An electron in a disc with a magnetic field: Temple and Lehmann bounds

In effective atomic units, H = ½(−i∇ + A)² acts in the 2D continuum region r < 1.5, with ψ = 0 at r = 1.5. The vector potential A_φ = r describes a uniform field B = 2. States go as e^(imφ). Enclose E, the lowest level with m = −2. Levels are counted within that sector.

Bounds, including intermediate ones, are rounded outwards (lower ones down, upper ones up). Gaps and percentages come from the printed numbers.

If E < ρ ≤ E₂, the second level, then (H − E)(H − ρ) ≥ 0. That gives Temple's E ≥ ⟨H⟩ − variance/(ρ − ⟨H⟩) whenever ⟨H⟩ < ρ. Here ½(m/r + A_φ)² = 2/r² − 2 + ½r². Since −2 + ½r² ≥ −2, and the second level without it is at least 15.74, E₂ ≥ 13.74. Rounding down, take ρ = 13.7.

Put r = 1.5x and write the radial function as r² f(x). On 0 < x < 1,
  Hf = [−16x f″ − 80f′ − (144x − 81x³)f]/(72x).
The measure is x⁵ dx, and f needs f(1) = 0. The first three basis functions are
  f₁ = 1 − x²,  Hf₁ = 2/3 + (25/8)x² − (9/8)x⁴
  f₂ = x² − x⁴,  Hf₂ = −8/3 + (46/9)x² + (25/8)x⁴ − (9/8)x⁶
  f₃ = x⁴ − x⁶,  Hf₃ = −(64/9)x² + (34/3)x⁴ + (25/8)x⁶ − (9/8)x⁸
i, j | ⟨fᵢ, fⱼ⟩ | ⟨fᵢ, Hfⱼ⟩ | ⟨Hfᵢ, Hfⱼ⟩
1, 1 | 1/60 | 251/2880 | 112001/120960
1, 2 | 1/120 | 31/560 | 1008829/967680
2, 2 | 1/210 | 1105/24192 | 2021197/1451520
1, 3 | 1/210 | 1543/40320 | 530543/483840
2, 3 | 1/336 | 2207/60480 | 101771/64512
3, 3 | 1/504 | 3869/120960 | 1074109/570240

Alone, f₁ has ⟨H⟩ = 251/48 ≈ 5.229 and variance 28.21. Subtracting 28.21/8.471 ≈ 3.330 gives E ≥ 1.89.
The 2×2 secular equation 24192ε² − 618576ε + 2234689 = 0 has roots 4.3541 and 21.216 (rounded up), so E ≤ 4.3541. Lehmann's vector, which maximizes the Temple bound, is near
  f = 8f₁ − 5f₂ = 8 − 13x² + 5x⁴,
  Hf = 56/3 − (5/9)x² − (197/8)x⁴ + (45/8)x⁶,
with ⟨H⟩ = 277133/62784 ≈ 4.4141 and variance 1.072. Subtracting 1.072/9.286 ≈ 0.1154 gives E ≥ 4.298.
The 3×3 secular equation ε³ − 73.46528ε² + 1101.390ε − 3466.545 ≈ 0 has roots 4.3181, 14.762 and 54.386 (rounded up), so E ≤ 4.3181. Lehmann's vector is near
  f = 29f₁ − 30f₂ + 9f₃ = 29 − 59x² + 39x⁴ − 9x⁶,
  Hf = 298/3 − (3041/24)x² − (195/8)x⁴ + (495/8)x⁶ − (81/8)x⁸,
with ⟨H⟩ = 844483/195216 ≈ 4.32589 and variance 0.08667. Subtracting 0.08667/9.374 ≈ 0.00925 gives E ≥ 4.31664.

More polynomials close the gap, which is given relative to Δ = E₂ − E ≈ 9.83:
functions | Ritz upper | Temple with Ritz's vector | Lehmann lower | gap/Δ | seconds
1 | 5.3 | 1.8 | 1.8 | 0.36 | 0.002
2 | 4.355 | 4.056 | 4.299 | 0.0057 | 0.002
3 | 4.3181 | 4.3056 | 4.3167 | 1.4e-4 | 0.003
4 | 4.317329 | 4.317123 | 4.317293 | 3.7e-6 | 0.004
6 | 4.3173223846 | 4.3173223754 | 4.3173223826 | 2.0e-10 | 0.007

The lower bound that each floor gives, with three functions (the last is min Hψ/ψ for a polynomial with one node):
floor | ρ | Lehmann
potential's minimum | 13.74 | 4.31681
local energy | 14.15 | 4.31722
At ρ = 13.7, raising the lower bound from 4.3167 to 4.3173223826 closes 44% of the 3-function gap.

Local-energy bounds on the lowest level at five values of m:
m | lower | upper
1 | 4.6322 | 4.6323
0 | 1.5235 | 1.5236
−1 | 2.6322 | 2.6323
−2 | 4.3173 | 4.3174
−3 | 6.5652 | 6.5653
So E lies above the lowest levels of m = 0 and −1, and below every level of m = 1 and −3.